An off-centre donor in a parabolic well and a perpendicular magnetic field

The confinement has ω_z = 4, and B = 0.2 lies along z. In effective atomic units and without spin, H = ½(p + A)² + 8(z − 2)² − 1/r, with A = (−0.1y, 0.1x, 0). Enclose E, the lowest level with L_z = m = 0, in the 3D continuum.

Bounds, including intermediate ones, are rounded outwards (lower ones down, upper ones up). Gaps and percentages come from the printed numbers.

In this sector H = H₀ − 1/r with H₀ = ½p² + 0.005ρ² + 8z² − 32z + 32, where ρ² = x² + y². Its transverse frequency is 0.1. Its spectrum in the sector starts at E₀ = 0.1 + 0.5·4 = 2.1.

Dropping the harmonic terms leaves the Coulomb level n = 1, so E ≥ −1/2. By the diamagnetic inequality, 0.275(p + A)² − 1/r ≥ −0.5/0.55. The rest of H is at least 1.3866, so E ≥ 0.4775. Giving 0.28p² to the attraction puts its level n = 1 at −0.5/0.56. Then H₀ − 0.28p² starts at 2.1·√0.44 ≥ 1.3929. Together, E ≥ 0.5000. From above, the trial function e^(−λr) with nℓ = 1s has ⟨H⟩ = 0.5λ² − λ + 32 + 8.01/λ², and λ = 2.3 gives E ≤ 33.8592.

To prove E ≥ ε, show that H − ε has no negative eigenvalue. For a share t of the kinetic energy, write H − ε = [t(p² + λ²)/2 − 1/r] + W. The bracket is diagonal in the Sturmians, which are Coulomb functions with the common exponent λ and ⟨1/r⟩ = 1. Its entries are tλn − 1, with n = radial nodes + ℓ + 1, so only the first few are negative. If W ≥ 0, then W ≥ WP(PWP)⁻¹PW for any projector P (Aronszajn), and with P on a few Sturmians that leaves a finite matrix. For one function φ, with w = ⟨s, Wφ⟩ on each Sturmian s, the determinant changes sign, so that one negative eigenvalue is lifted, if ⟨φ, Wφ⟩ + Σw²/(tλn − 1) < 0. Sturmians left out of a table have w = 0.

Take t = 0.34, λ = 2 and ε = 1.02. Then H₀ − 0.17p² starts at 2.1·√0.66 ≥ 1.7060. That is at least ε + tλ²/2 = 1.7, so W ≥ 0. For the single Sturmian φ with nℓ = 1s,
  Wφ = [1.32/r + 28.98 + 0.005ρ² + 8z² − 32z]φ.
The table has each operator's element between s and φ at λ = 1. By scaling, w is their sum with the weights 28.98/2 = 14.49, 0.005/2³ = 0.000625, 8/2³ = 1 and −32/2² = −8, plus 1.32 for s = φ.
s (nℓ) | overlap | ρ² | z² | z | w | tλn − 1 | w²/(tλn − 1)
1s | 1 | 2 | 1 | 0 | 16.81 | −0.32 | −883.1
2s | −√2/2 | −3√2 | −3√2/2 | 0 | −12.37 | 0.36 | 425.0
2p | 0 | 0 | 0 | √2 | −11.31 | 0.36 | 355.3
3s | 0 | 2√3 | √3 | 0 | 1.734 | 1.04 | 2.891
3p | 0 | 0 | 0 | −√2/2 | 5.657 | 1.04 | 30.77
3d | 0 | −√6 | √6 | 0 | 2.448 | 1.04 | 5.762
4s | 0 | −1 | −1/2 | 0 | −0.5006 | 1.72 | 0.15
4d | 0 | 1 | −1 | 0 | −0.9994 | 1.72 | 0.5807
The last column and ⟨φ, Wφ⟩ = 16.81 add up to −46 < 0. That lifts the bracket's only negative entry, so E ≥ 1.02.

Now P takes all Sturmians with n ≤ N. The upper bound is Rayleigh–Ritz's in the same shells, with its own λ, and both are checked in interval arithmetic.
N | functions | λ | t | lower | upper | gap/binding | seconds, given λ
1 | 1 | 2 | 0.34 | 1.0 | 34 | 96 | 0.01
2 | 3 | 2.2 | 0.22 | 1.3 | 13 | 34 | 0.01
3 | 6 | 2.3 | 0.15 | 1.53 | 5.5 | 12 | 0.03
5 | 15 | 2.3 | 0.114 | 1.67 | 2.9 | 3.6 | 0.03
7 | 28 | 2.3 | 0.11 | 1.690 | 2.22 | 1.5 | 0.03
10 | 55 | 2.3 | 0.103 | 1.710 | 1.93 | 0.64 | 0.05
14 | 105 | 5 | 0.0271 | 1.729 | 1.795 | 0.19 | 0.09
20 | 210 | 5 | 0.026 | 1.7475 | 1.7620 | 0.042 | 0.2
28 | 406 | 5 | 0.02544 | 1.75495 | 1.75631 | 0.0040 | 2
36 | 666 | 6 | 0.01806 | 1.75574 | 1.75588 | 4.1e-4 | 6
The binding energy obeys 0.34412 ≤ E₀ − E ≤ 0.34426, and relative gaps use its lower end. The earlier lower bounds fall short of the best upper one by 656% (free atom), 371% (diamagnetic inequality), 365% (shared kinetic energy) and 214% (one-function projection). For a host like GaN (mass 0.22, permittivity 9.5) the energy unit is 66.3 meV, so this level lies about 22.8 meV below E₀ at 25.2 T.

Keeping only the lowest angular momenta, at N = 20 and the same λ, with t searched afresh:
max ℓ | its weight in ψ at N = 36 (uncertified) | lower | upper
0 | 0.2433 | 0.6 | 34
1 | 0.3616 | 1.17 | 9.7
2 | 0.1466 | 1.39 | 3.6
3 | 0.0771 | 1.54 | 2.39
4 | 0.0699 | 1.62 | 2.12

The best Ritz function's moments (uncertified), with the first trial's in brackets, are ⟨1/r⟩ ≈ 0.370 (2.30), ⟨ρ²⟩ ≈ 5.11 (0.378), ⟨z²⟩ ≈ 4.10 (0.189) and ⟨z⟩ ≈ 1.99 (0).

Other levels, bounded the same way:
sector | level | lower | upper | level − E ≥ | ≤
m = −1 | 1 | 1.8440 | 1.8526 | 0.0881 | 0.0969

Varying the offset, which leaves E₀ the same:
offset | binding at least | at most
0.2 | 1.00781 | 1.00782
1.2 | 0.48080 | 0.48107
2 | 0.34412 | 0.34426
2.6 | 0.2861 | 0.2894